Order of two Bloch levels at Γ in a simple cubic lattice with space group Pa3̄

A particle in the infinite continuum has H = −∇² + V, with

V = −5 C₁ + 1.5 C₂
C₁ = cos x cos y cos z
C₂ = cos 2x sin 2y sin z + cyclic

Lengths are in units of a/2π and energies of (2πħ/a)²/2m, for a cube of side a. Reciprocal vectors G = (h, j, l) have integer entries, and |G|² = h² + j² + l².

At Bloch vector k = (0, 0, 0), sector A is even under (x, y, z) → (x, −y + π, z + π) and (x + π, y, −z + π), and odd under (−x + π, y + π, z). Sector B is even under (x, −y + π, z + π), and odd under (−x + π, y + π, z) and (x + π, y, −z + π). Bound their lowest levels, E_A and E_B, and Δ = E_B − E_A. “+ cyclic” adds the two images, under x → y → z → x, of all the terms before it in its sum.

Bounds are rounded outwards (lower ones down, upper ones up). Percentages and bounds on Δ come from the printed numbers.

Term by term V ≥ −(5×1 + 1.5×3) = −9.5, and subdividing the cell proves V ≥ v = −5.01.

Sector A has symmetrized waves of kinetic energy 1, 2, 3, …, of which 29 are needed.

function | kinetic energy t | mean square
f₁ = sin y | 1 | 1/2
f₂ = sin x cos y cos z | 3 | 1/8
f₃ = cos 2x sin y | 5 | 1/4
f₄ = cos x sin 2z | 5 | 1/4
f₅ = sin y cos 2z | 5 | 1/4
f₆ = cos 2x cos y sin z | 6 | 1/8
f₇ = cos x sin 2y cos z | 6 | 1/8
f₈ = sin x sin y sin 2z | 6 | 1/8
f₉ = sin 2x cos 2z | 8 | 1/4
f₁₀ = cos 2x sin y cos 2z | 9 | 1/8
f₁₁ = sin 3y | 9 | 1/2
f₁₂ = sin 3x cos y cos z | 11 | 1/8
f₁₃ = sin x cos 3y cos z | 11 | 1/8
f₁₄ = sin x cos y cos 3z | 11 | 1/8
f₁₅ = sin 2x cos 2y cos 2z | 12 | 1/8
f₁₆ = cos 3x sin 2z | 13 | 1/4
f₁₇ = cos 2x sin 3y | 13 | 1/4
f₁₈ = sin 3y cos 2z | 13 | 1/4
f₁₉ = cos 2x cos 3y sin z | 14 | 1/8
f₂₀ = sin x sin 3y sin 2z | 14 | 1/8
f₂₁ = cos 2x sin 3y cos 2z | 17 | 1/8
f₂₂ = sin 3x cos 3y cos z | 19 | 1/8
f₂₃ = sin 3x cos y cos 3z | 19 | 1/8
f₂₄ = sin x cos 3y cos 3z | 19 | 1/8
f₂₅ = sin 2x sin 4y sin z | 21 | 1/8
f₂₆ = cos x cos 4y sin 2z | 21 | 1/8
f₂₇ = sin 3x cos 3y cos 3z | 27 | 1/8
f₂₈ = cos 3x cos 4y sin 2z | 29 | 1/8
f₂₉ = sin 2x sin 4y sin 3z | 29 | 1/8

C₁f₁ = (1/2) f₇
C₂f₁ = (1/2) f₆ − (1/2) f₈ + (1/2) f₉ − (1/2) f₁₅ − (1/2) f₁₉ + (1/2) f₂₀
Vf₁ = 0.75 f₆ − 2.5 f₇ − 0.75 f₈ + 0.75 f₉ − 0.75 f₁₅ − 0.75 f₁₉ + 0.75 f₂₀
C₁f₇ = (1/8) f₁ + (1/8) f₃ + (1/8) f₅ + (1/8) f₁₀ + (1/8) f₁₁ + (1/8) f₁₇ + (1/8) f₁₈ + (1/8) f₂₁
C₂f₇ = (1/8) f₂ + (1/8) f₄ + (1/8) f₁₂ − (1/8) f₁₃ + (1/8) f₁₄ + (1/8) f₁₆ − (1/8) f₂₂ + (1/8) f₂₃ − (1/8) f₂₄ + (1/8) f₂₅ − (1/8) f₂₆ − (1/8) f₂₇ − (1/8) f₂₈ + (1/8) f₂₉
Vf₇ = −0.625 f₁ + 0.1875 f₂ − 0.625 f₃ + 0.1875 f₄ − 0.625 f₅ − 0.625 f₁₀ − 0.625 f₁₁ + 0.1875 f₁₂ − 0.1875 f₁₃ + 0.1875 f₁₄ + 0.1875 f₁₆ − 0.625 f₁₇ − 0.625 f₁₈ − 0.625 f₂₁ − 0.1875 f₂₂ + 0.1875 f₂₃ − 0.1875 f₂₄ + 0.1875 f₂₅ − 0.1875 f₂₆ − 0.1875 f₂₇ − 0.1875 f₂₈ + 0.1875 f₂₉

So f₁ has energy θ = 1, and squared couplings (after normalization) w₆ = 0.75²/4 = 0.140625, w₇ = 2.5²/4 = 1.5625, w₈ = 0.75²/4 = 0.140625, w₉ = 0.75²/2 = 0.28125, w₁₅ = 0.75²/4 = 0.140625, w₁₉ = 0.75²/4 = 0.140625 and w₂₀ = 0.75²/4 = 0.140625. Orthogonal to f₁ and f₇, H ≥ t + v ≥ 2 − 5.01 = −3.01. So E = −3.02 is a lower bound if the Schur complement of H − E on f₁ and f₇ is nonnegative. Each other function lowers that by at most the product of its couplings over t + v − E, which leaves 1/2 × [[a, b], [b, c]], with
a = 4.02 − 0.28125/4.01 − 0.28125/6.01 − 0.140625/10.01 − 0.28125/12.01 ≥ 3.865
c = 2.255 − (9/1024)/1.01 − (209/512)/3.01 − (125/256)/7.01 − (27/1024)/9.01 − (209/512)/11.01 − (25/256)/15.01 − (27/1024)/17.01 − (9/512)/19.01 − (9/1024)/25.01 − (9/512)/27.01 ≥ 1.991
b = −0.625
As a > 0 and ac ≥ b², E_A ≥ −3.02. From above, f₁ + u f₇ has energy (1 − 1.25 u + 1.5 u²)/(1 + 0.25 u²), and u = 0.47 gives E_A ≤ 0.71.

Sector B starts at t = 1, 2, 2, …, of which 19 are needed.

function | t | mean square
g₁ = cos x | 1 | 1/2
g₂ = cos y cos z | 2 | 1/4
g₃ = sin x cos y sin z | 3 | 1/8
g₄ = cos x cos 2y | 5 | 1/4
g₅ = cos x cos 2z | 5 | 1/4
g₆ = cos 2x cos y cos z | 6 | 1/8
g₇ = cos x sin 2y sin z | 6 | 1/8
g₈ = sin x sin y cos 2z | 6 | 1/8
g₉ = sin 2x sin 2y cos z | 9 | 1/8
g₁₀ = cos 2x sin y sin 2z | 9 | 1/8
g₁₁ = cos x cos 2y cos 2z | 9 | 1/8
g₁₂ = sin x cos 3y sin z | 11 | 1/8
g₁₃ = sin x cos y sin 3z | 11 | 1/8
g₁₄ = sin 2x cos 2y sin 2z | 12 | 1/8
g₁₅ = cos 3x sin 2y sin z | 14 | 1/8
g₁₆ = sin 3x sin y cos 2z | 14 | 1/8
g₁₇ = cos 2x sin 3y sin 2z | 17 | 1/8
g₁₈ = sin 2x sin 2y cos 3z | 17 | 1/8
g₁₉ = sin x cos 3y sin 3z | 19 | 1/8

C₁g₁ = (1/2) g₂ + (1/2) g₆
C₂g₁ = (1/2) g₇ + (1/2) g₈ + (1/2) g₁₄ + (1/2) g₁₅ + (1/2) g₁₆
Vg₁ = −2.5 g₂ − 2.5 g₆ + 0.75 g₇ + 0.75 g₈ + 0.75 g₁₄ + 0.75 g₁₅ + 0.75 g₁₆
C₁g₂ = (1/4) g₁ + (1/4) g₄ + (1/4) g₅ + (1/4) g₁₁
C₂g₂ = (1/4) g₃ + (1/4) g₉ + (1/4) g₁₀ + (1/4) g₁₂ + (1/4) g₁₃ + (1/4) g₁₇ + (1/4) g₁₈ + (1/4) g₁₉
Vg₂ = −1.25 g₁ + 0.375 g₃ − 1.25 g₄ − 1.25 g₅ + 0.375 g₉ + 0.375 g₁₀ − 1.25 g₁₁ + 0.375 g₁₂ + 0.375 g₁₃ + 0.375 g₁₇ + 0.375 g₁₈ + 0.375 g₁₉

Here θ = 1, and w₂ = 2.5²/2 = 3.125, w₆ = 2.5²/4 = 1.5625, w₇ = 0.75²/4 = 0.140625, w₈ = 0.75²/4 = 0.140625, w₁₄ = 0.75²/4 = 0.140625, w₁₅ = 0.75²/4 = 0.140625 and w₁₆ = 0.75²/4 = 0.140625. Keeping g₁ and g₂, with E = −3.02 below 2 − 5.01:
a = 4.02 − 1.84375/4.01 − 0.140625/10.01 − 0.28125/12.01 ≥ 3.522
c = 2.51 − (9/256)/1.01 − 1.5625/3.01 − 0.4609375/7.01 − 0.0703125/9.01 − 0.0703125/15.01 − (9/256)/17.01 ≥ 1.875
b = −1.25
As a > 0 and ac ≥ b², E_B ≥ −3.02. From above, g₁ + u g₂ has energy (1 − 2.5 u + u²)/(1 + 0.5 u²), and u = 1.1 gives E_B ≤ −0.33.

So far −3.73 ≤ Δ ≤ 2.69, which leaves the order open. Now let P project on a sector's n functions of least kinetic energy, listed above or not. Ritz's upper bound ignores the rest. Schur's lower bound keeps the couplings to them, but lowers V to −5.01 among them. Aronszajn's lowers W = V + 5.01 ≥ 0 to WP(PWP)⁻¹PW, and also bounds the second level, which Temple's inequality needs.

sector | n | Ritz (upper) | Schur | Aronszajn | Temple | (upper − best lower)/splitting | time
A | 1 | 1.00 | −3.02 | −3.02 | no bound | 280% | 4 ms
A | 3 | 1.00 | −1.42 | −1.09 | no bound | 146% | 4 ms
A | 7 | 1.00 | −0.58 | −0.24 | no bound | 86% | 5 ms
A | 16 | 0.577 | 0.501 | 0.506 | −0.470 | 4.9% | 7 ms
A | 38 | 0.5344 | 0.5301 | 0.5303 | 0.4358 | 0.29% | 12 ms
A | 86 | 0.531260 | 0.531169 | 0.531170 | 0.527182 | 0.0063% | 26 ms
A | 193 | 0.53118253 | 0.53118212 | 0.53118212 | 0.53115060 | 2.9×10⁻⁵% | 0.1 s
B | 1 | 1.00 | −3.74 | −3.15 | no bound | 289% | 4 ms
B | 3 | −0.33 | −2.10 | −2.03 | no bound | 119% | 6 ms
B | 7 | −0.57 | −1.39 | −1.18 | −2.15 | 43% | 5 ms
B | 19 | −0.866 | −0.918 | −0.915 | −1.067 | 3.4% | 6 ms
B | 43 | −0.9002 | −0.9040 | −0.9039 | −0.9258 | 0.26% | 11 ms
B | 100 | −0.90320 | −0.90331 | −0.90331 | −0.90448 | 0.0077% | 84 ms
B | 224 | −0.90329561 | −0.90329602 | −0.90329603 | −0.90330437 | 2.9×10⁻⁵% | 0.2 s

Hence −1.43447855 ≤ Δ ≤ −1.43447773, and B is lower. Among all the levels at this k (uncertified), E_A is shared by bands 5 to 7 and E_B is shared by bands 2 to 4.

First-order perturbation theory gives Δ = 0, missing the splitting. Second order gives 1 − 1.84375/5 − 0.28125/7 − 0.140625/11 − 0.28125/13 ≈ 0.557 for A, which is provably too high, by about 1.8% of |Δ|. For B it gives 1 − 3.125/1 − 1.84375/5 − 0.140625/11 − 0.28125/13 ≈ −2.528, which is provably too low, by about 113% of |Δ|.

Against E_A ≈ 0.531, at n = 7 the Ritz value, 1.001, is 0.470 too high and the Schur bound, −0.577, is 1.108 too low. The omitted part of the state has mean kinetic energy 6.5 and mean potential −0.8 (uncertified), where the bound assumes −5.01. Giving every omitted function the least of their kinetic energies, 6, makes the Schur bound −0.734, which multiplies its error by 1.1. Using the floor −9.5 instead makes the Schur bound −4.049, which multiplies its error by 4.1.